The first gap of the optical superlattice −3 cos 4x + 6 cos 10x

An atom on the infinite line has H = −d²/dx² + V with V = −3 cos 4x + 6 cos 10x, of period π, in recoil units. Bound the gap between bands 1 and 2.

Bounds are rounded outwards (lower ones down, upper ones up). Percentages, and bounds on the gap for this V, come from the printed numbers.

V is even, so by Floquet theory gap n lies between the levels aₙ and bₙ that grow out of cos nx and sin nx. Here they are a₁ and b₁, of antiperiod π. Adding the amplitudes gives V ≥ v = −9.

a₁ is the lowest level among cos x, cos 3x, cos 5x, …, where
V cos x = −1.5 cos 3x − 1.5 cos 5x + 3 cos 9x + 3 cos 11x
V cos 3x = −1.5 cos x + 1.5 cos 7x + 3 cos 13x
V cos 5x = −1.5 cos x + 3 cos 5x − 1.5 cos 9x + 3 cos 15x
V cos 7x = 1.5 cos 3x − 1.5 cos 11x + 3 cos 17x
V cos 9x = 3 cos x − 1.5 cos 5x − 1.5 cos 13x + 3 cos 19x
Twice the mean of f(H − E)g, for f and g up to cos 9x, is the matrix

  [1 − E, −1.5, −1.5, 0, 3]
  [−1.5, 9 − E, 0, 1.5, 0]
  [−1.5, 0, 28 − E, 0, −1.5]
  [0, 1.5, 0, 49 − E, 0]
  [3, 0, −1.5, 0, 81 − E]

At E = 0.55 its pivots in Gaussian elimination (exact in sign) are 0.450, 3.45, 15.2, 47.5 and −4.54. As one is negative, min–max gives a₁ < 0.55. On the omitted waves H − E ≥ q² + v − E, where q ≥ 11 is the wave number. So the Schur complement is at least the matrix minus Σ uuᵀ/(q² + v − E), with u each wave's column of couplings. For the lower bound take E = 0.46:

omitted | u | denominator
cos 11x | (3, 0, 0, −1.5, 0) | 121 − 9 − 0.46 = 111.54
cos 13x | (0, 3, 0, 0, −1.5) | 169 − 9 − 0.46 = 159.54
cos 15x | (0, 0, 3, 0, 0) | 225 − 9 − 0.46 = 215.54
cos 17x | (0, 0, 0, 3, 0) | 289 − 9 − 0.46 = 279.54
cos 19x | (0, 0, 0, 0, 3) | 361 − 9 − 0.46 = 351.54

The entries that change are
(1, 1): 0.54 − 9/111.54 ≈ 0.45931
(1, 4): 0 + 4.5/111.54 ≈ 0.04034
(2, 2): 8.54 − 9/159.54 ≈ 8.48359
(2, 5): 0 + 4.5/159.54 ≈ 0.02821
(3, 3): 27.54 − 9/215.54 ≈ 27.49824
(4, 4): 48.54 − 2.25/111.54 − 9/279.54 ≈ 48.48763
(5, 5): 80.54 − 2.25/159.54 − 9/351.54 ≈ 80.50030

The pivots become 0.459, 3.58, 15.9, 47.4 and 2.97. As none is negative, a₁ ≥ 0.46.

b₁ is the lowest level among sin x, sin 3x, sin 5x, …, where
V sin x = 1.5 sin 3x − 1.5 sin 5x − 3 sin 9x + 3 sin 11x
V sin 3x = 1.5 sin x − 4.5 sin 7x + 3 sin 13x
V sin 5x = −1.5 sin x − 3 sin 5x − 1.5 sin 9x + 3 sin 15x
V sin 7x = −4.5 sin 3x − 1.5 sin 11x + 3 sin 17x
V sin 9x = −3 sin x − 1.5 sin 5x − 1.5 sin 13x + 3 sin 19x
Up to sin 9x the matrix is

  [1 − E, 1.5, −1.5, 0, −3]
  [1.5, 9 − E, 0, −4.5, 0]
  [−1.5, 0, 22 − E, 0, −1.5]
  [0, −4.5, 0, 49 − E, 0]
  [−3, 0, −1.5, 0, 81 − E]

At E = 0.5 its pivots are 0.500, 4.00, 11.9, 41.3 and −2.01. As one is negative, b₁ < 0.5. For the lower bound take E = 0.41:

omitted | u | denominator
sin 11x | (3, 0, 0, −1.5, 0) | 121 − 9 − 0.41 = 111.59
sin 13x | (0, 3, 0, 0, −1.5) | 169 − 9 − 0.41 = 159.59
sin 15x | (0, 0, 3, 0, 0) | 225 − 9 − 0.41 = 215.59
sin 17x | (0, 0, 0, 3, 0) | 289 − 9 − 0.41 = 279.59
sin 19x | (0, 0, 0, 0, 3) | 361 − 9 − 0.41 = 351.59

The entries that change are
(1, 1): 0.59 − 9/111.59 ≈ 0.50935
(1, 4): 0 + 4.5/111.59 ≈ 0.04033
(2, 2): 8.59 − 9/159.59 ≈ 8.53361
(2, 5): 0 + 4.5/159.59 ≈ 0.02820
(3, 3): 21.59 − 9/215.59 ≈ 21.54825
(4, 4): 48.59 − 2.25/111.59 − 9/279.59 ≈ 48.53765
(5, 5): 80.59 − 2.25/159.59 − 9/351.59 ≈ 80.55030

The pivots become 0.509, 4.12, 12.4, 41.3 and 3.88. As none is negative, b₁ ≥ 0.41.

So −0.04 ≤ a₁ − b₁ ≤ 0.14, which leaves even its sign open. With other numbers of waves in each sector:

waves | b₁ | a₁ | uncertainty/gap | time
1 | [−1.3, 1.1] | [−1.3, 1.1] | 9987% | 3 ms
2 | [0.37, 0.73] | [0.38, 0.73] | 1477% | 3 ms
3 | [0.40, 0.63] | [0.45, 0.65] | 895% | 3 ms
4 | [0.40, 0.62] | [0.45, 0.65] | 874% | 2 ms
5 | [0.415, 0.498] | [0.463, 0.545] | 343% | 2 ms
6 | [0.4216, 0.4243] | [0.4697, 0.4721] | 11% | 2 ms
7 | [0.42175, 0.42211] | [0.46982, 0.47004] | 1.2% | 3 ms
8 | [0.421765, 0.421829] | [0.469830, 0.469876] | 0.23% | 2 ms
9 | [0.421766, 0.421817] | [0.469830, 0.469875] | 0.20% | 2 ms
10 | [0.421766, 0.421780] | [0.469830, 0.469844] | 0.058% | 3 ms
11 | [0.42176722, 0.42176749] | [0.46983112, 0.46983137] | 0.0011% | 3 ms
12 | [0.42176722, 0.42176726] | [0.46983113, 0.46983115] | 0.00012% | 4 ms

The gap therefore lies in [0.04806387, 0.04806393]. Against a₁ ≈ 0.46983, the upper bound from five waves, 0.54454, is 0.07471 too high and the lower one, 0.46393, is 0.00590 too low. Using the smallest denominator throughout would leave it 0.00698 too low. Aronszajn's projection of V − v on the same waves leaves it 0.00477 too low.

A band's Wannier function is centred on x = 0 if its two edges have the same parity, and on π/2 otherwise (Kohn, Zak). Certified with up to 24 waves, and rounded outwards:

band | bottom | top | centre
1 | a₀ ≥ −0.461 | b₁ ≤ 0.422 | π/2
2 | a₁ ≥ 0.469 | a₂ ≤ 2.219 | 0
3 | b₂ ≥ 5.207 | b₃ ≤ 8.720 | 0

Changing one amplitude:

amplitude of cos 10x | a₁ − b₁
−6 | [−0.0481, −0.0480]
0 | 0, as the period shortens
3 | [0.0239, 0.0240]
6 | [0.0480, 0.0481]
12 | [0.0974, 0.0975]
18 | [0.149, 0.150]